Bounding H² instead of H: ten Majorana fermions with six couplings

The γᵢ are Hermitian, with γᵢγⱼ + γⱼγᵢ = 2δᵢⱼ, and act on 32 states, of both fermion parities. A string is a Hermitian product such as iγ₁γ₂, and squares to 1. Enclose the lowest eigenvalue E₀ of
  (a) H = iγ₆γ₁₀ − γ₁γ₂γ₃γ₉ − γ₁γ₅γ₉γ₁₀ + γ₂γ₄γ₇γ₈ − γ₃γ₅γ₈γ₉ + γ₃γ₅γ₈γ₁₀
  (b) H = 2iγ₆γ₁₀ + 2γ₁γ₂γ₃γ₉ − 2γ₁γ₅γ₉γ₁₀ − γ₂γ₄γ₇γ₈ + γ₃γ₅γ₈γ₉ + γ₃γ₅γ₈γ₁₀

Bounds are rounded outwards (lower ones down, upper ones up). Percentages come from the rounded numbers as printed.

(a) A sum Σ aP of mutually anticommuting strings squares to Σ a², so it is at least −√(Σ a²). Splitting the terms into such groups,
  γ₂γ₄γ₇γ₈ − γ₁γ₂γ₃γ₉ + γ₃γ₅γ₈γ₁₀ ≥ −√(1 + 1 + 1) = −√3
  iγ₆γ₁₀ − γ₁γ₅γ₉γ₁₀ ≥ −√(1 + 1) = −√2
  −γ₃γ₅γ₈γ₉ ≥ −1
and E₀ ≥ −1 − √2 − √3 ≥ −4.1463.

In H², only commuting pairs leave cross terms:
  2(iγ₆γ₁₀)(−γ₁γ₂γ₃γ₉) = 2iγ₁γ₂γ₃γ₆γ₉γ₁₀
  2(iγ₆γ₁₀)(γ₂γ₄γ₇γ₈) = 2iγ₂γ₄γ₆γ₇γ₈γ₁₀
  2(iγ₆γ₁₀)(−γ₃γ₅γ₈γ₉) = −2iγ₃γ₅γ₆γ₈γ₉γ₁₀
  2(−γ₁γ₂γ₃γ₉)(−γ₁γ₅γ₉γ₁₀) = 2γ₂γ₃γ₅γ₁₀
  2(−γ₁γ₂γ₃γ₉)(−γ₃γ₅γ₈γ₉) = −2γ₁γ₂γ₅γ₈
  2(−γ₁γ₅γ₉γ₁₀)(γ₂γ₄γ₇γ₈) = −2γ₁γ₂γ₄γ₅γ₇γ₈γ₉γ₁₀
  2(−γ₁γ₅γ₉γ₁₀)(−γ₃γ₅γ₈γ₉) = 2γ₁γ₃γ₈γ₁₀
  2(−γ₁γ₅γ₉γ₁₀)(γ₃γ₅γ₈γ₁₀) = 2γ₁γ₃γ₈γ₉
So H² = 6 + 2iγ₁γ₂γ₃γ₆γ₉γ₁₀ + 2iγ₂γ₄γ₆γ₇γ₈γ₁₀ − 2iγ₃γ₅γ₆γ₈γ₉γ₁₀ + 2γ₂γ₃γ₅γ₁₀ − 2γ₁γ₂γ₅γ₈ − 2γ₁γ₂γ₄γ₅γ₇γ₈γ₉γ₁₀ + 2γ₁γ₃γ₈γ₁₀ + 2γ₁γ₃γ₈γ₉.

Grouping again,
  2γ₁γ₃γ₈γ₉ + 2γ₂γ₃γ₅γ₁₀ + 2iγ₁γ₂γ₃γ₆γ₉γ₁₀ ≤ √(4 + 4 + 4) = 2√3
  2γ₁γ₃γ₈γ₁₀ − 2γ₁γ₂γ₄γ₅γ₇γ₈γ₉γ₁₀ ≤ √(4 + 4) = 2√2
  2iγ₂γ₄γ₆γ₇γ₈γ₁₀ − 2iγ₃γ₅γ₆γ₈γ₉γ₁₀ ≤ √(4 + 4) = 2√2
  −2γ₁γ₂γ₅γ₈ ≤ 2
Thus H² ≤ 8 + 4√2 + 2√3 and E₀ ≥ −4.1378.

For an upper bound, start from the uniform mixture with γ₁γ₂γ₃γ₉ = γ₃γ₅γ₈γ₉ = γ₁γ₅γ₉γ₁₀ = 1. With c = cos θ and s = sin θ, U = exp(iθG/2) has U†PU = cP + i·sPG if P anticommutes with G. Apply U in turn for
  G = γ₁γ₅γ₆γ₉, c₁ = 21/29, s₁ = 20/29
  G = iγ₂γ₃γ₄γ₅γ₇γ₉, c₂ = 15/17, s₂ = −8/17
  G = iγ₉γ₁₀, c₃ = 12/13, s₃ = −5/13
Only products of the fixed strings have nonzero means in the starting state, so ⟨iγ₆γ₁₀⟩ = −s₁c₃ = −240/377, ⟨γ₁γ₂γ₃γ₉⟩ = ⟨γ₃γ₅γ₈γ₉⟩ = c₂c₃ = 180/221, ⟨γ₁γ₅γ₉γ₁₀⟩ = c₁ = 21/29, ⟨γ₂γ₄γ₇γ₈⟩ = s₂ = −8/17, ⟨γ₃γ₅γ₈γ₁₀⟩ = c₂s₃ = −75/221. This gives ⟨H⟩ = −240/377 − 180/221 − 21/29 − 8/17 − 180/221 − 75/221 ≤ −3.7996.

Hence −4.1378 ≤ E₀ ≤ −3.7996, a gap of 8.9% of the trial energy's depth below the spectrum's mean (at 0). Numerically (uncertified) E₀ ≈ −3.8253, so the lower bound has 92% of the slack.

(b) Grouping the terms,
  −γ₂γ₄γ₇γ₈ + 2γ₁γ₂γ₃γ₉ + γ₃γ₅γ₈γ₁₀ ≥ −√(1 + 4 + 1) = −√6
  2iγ₆γ₁₀ − 2γ₁γ₅γ₉γ₁₀ ≥ −√(4 + 4) = −2√2
  γ₃γ₅γ₈γ₉ ≥ −1
and E₀ ≥ −1 − 2√2 − √6 ≥ −6.2780.

The cross terms are
  2(2iγ₆γ₁₀)(2γ₁γ₂γ₃γ₉) = −8iγ₁γ₂γ₃γ₆γ₉γ₁₀
  2(2iγ₆γ₁₀)(−γ₂γ₄γ₇γ₈) = −4iγ₂γ₄γ₆γ₇γ₈γ₁₀
  2(2iγ₆γ₁₀)(γ₃γ₅γ₈γ₉) = 4iγ₃γ₅γ₆γ₈γ₉γ₁₀
  2(2γ₁γ₂γ₃γ₉)(−2γ₁γ₅γ₉γ₁₀) = −8γ₂γ₃γ₅γ₁₀
  2(2γ₁γ₂γ₃γ₉)(γ₃γ₅γ₈γ₉) = −4γ₁γ₂γ₅γ₈
  2(−2γ₁γ₅γ₉γ₁₀)(−γ₂γ₄γ₇γ₈) = 4γ₁γ₂γ₄γ₅γ₇γ₈γ₉γ₁₀
  2(−2γ₁γ₅γ₉γ₁₀)(γ₃γ₅γ₈γ₉) = −4γ₁γ₃γ₈γ₁₀
  2(−2γ₁γ₅γ₉γ₁₀)(γ₃γ₅γ₈γ₁₀) = 4γ₁γ₃γ₈γ₉
So H² = 15 − 8iγ₁γ₂γ₃γ₆γ₉γ₁₀ − 4iγ₂γ₄γ₆γ₇γ₈γ₁₀ + 4iγ₃γ₅γ₆γ₈γ₉γ₁₀ − 8γ₂γ₃γ₅γ₁₀ − 4γ₁γ₂γ₅γ₈ + 4γ₁γ₂γ₄γ₅γ₇γ₈γ₉γ₁₀ − 4γ₁γ₃γ₈γ₁₀ + 4γ₁γ₃γ₈γ₉.

Grouping again,
  4γ₁γ₃γ₈γ₉ − 8γ₂γ₃γ₅γ₁₀ − 8iγ₁γ₂γ₃γ₆γ₉γ₁₀ ≤ √(16 + 64 + 64) = 12
  −4γ₁γ₃γ₈γ₁₀ + 4iγ₃γ₅γ₆γ₈γ₉γ₁₀ ≤ √(16 + 16) = 4√2
  −4iγ₂γ₄γ₆γ₇γ₈γ₁₀ + 4γ₁γ₂γ₄γ₅γ₇γ₈γ₉γ₁₀ ≤ √(16 + 16) = 4√2
  −4γ₁γ₂γ₅γ₈ ≤ 4
Thus H² ≤ 31 + 8√2 and E₀ ≥ −6.5049. Here squaring loses, and the first bound stands.

For an upper bound, start from the uniform mixture with γ₁γ₂γ₃γ₉ = γ₃γ₅γ₈γ₉ = −1, γ₁γ₅γ₉γ₁₀ = 1. Apply U in turn for
  G = γ₁γ₅γ₆γ₉, c₁ = 21/29, s₁ = 20/29
  G = iγ₂γ₃γ₄γ₅γ₇γ₉, c₂ = 24/25, s₂ = −7/25
  G = iγ₉γ₁₀, c₃ = 40/41, s₃ = 9/41
Then ⟨iγ₆γ₁₀⟩ = −s₁c₃ = −800/1189, ⟨γ₁γ₂γ₃γ₉⟩ = ⟨γ₃γ₅γ₈γ₉⟩ = −c₂c₃ = −192/205, ⟨γ₁γ₅γ₉γ₁₀⟩ = c₁ = 21/29, ⟨γ₂γ₄γ₇γ₈⟩ = −s₂ = 7/25, ⟨γ₃γ₅γ₈γ₁₀⟩ = −c₂s₃ = −216/1025. This gives ⟨H⟩ = 2·(−800/1189) + 2·(−192/205) − 2·(21/29) − 7/25 − 192/205 − 216/1025 ≤ −6.0944.

Hence −6.2780 ≤ E₀ ≤ −6.0944, a gap of 3.0% of the trial energy's depth below the spectrum's mean (at 0). Numerically E₀ ≈ −6.1099, so the lower bound has 92% of the slack.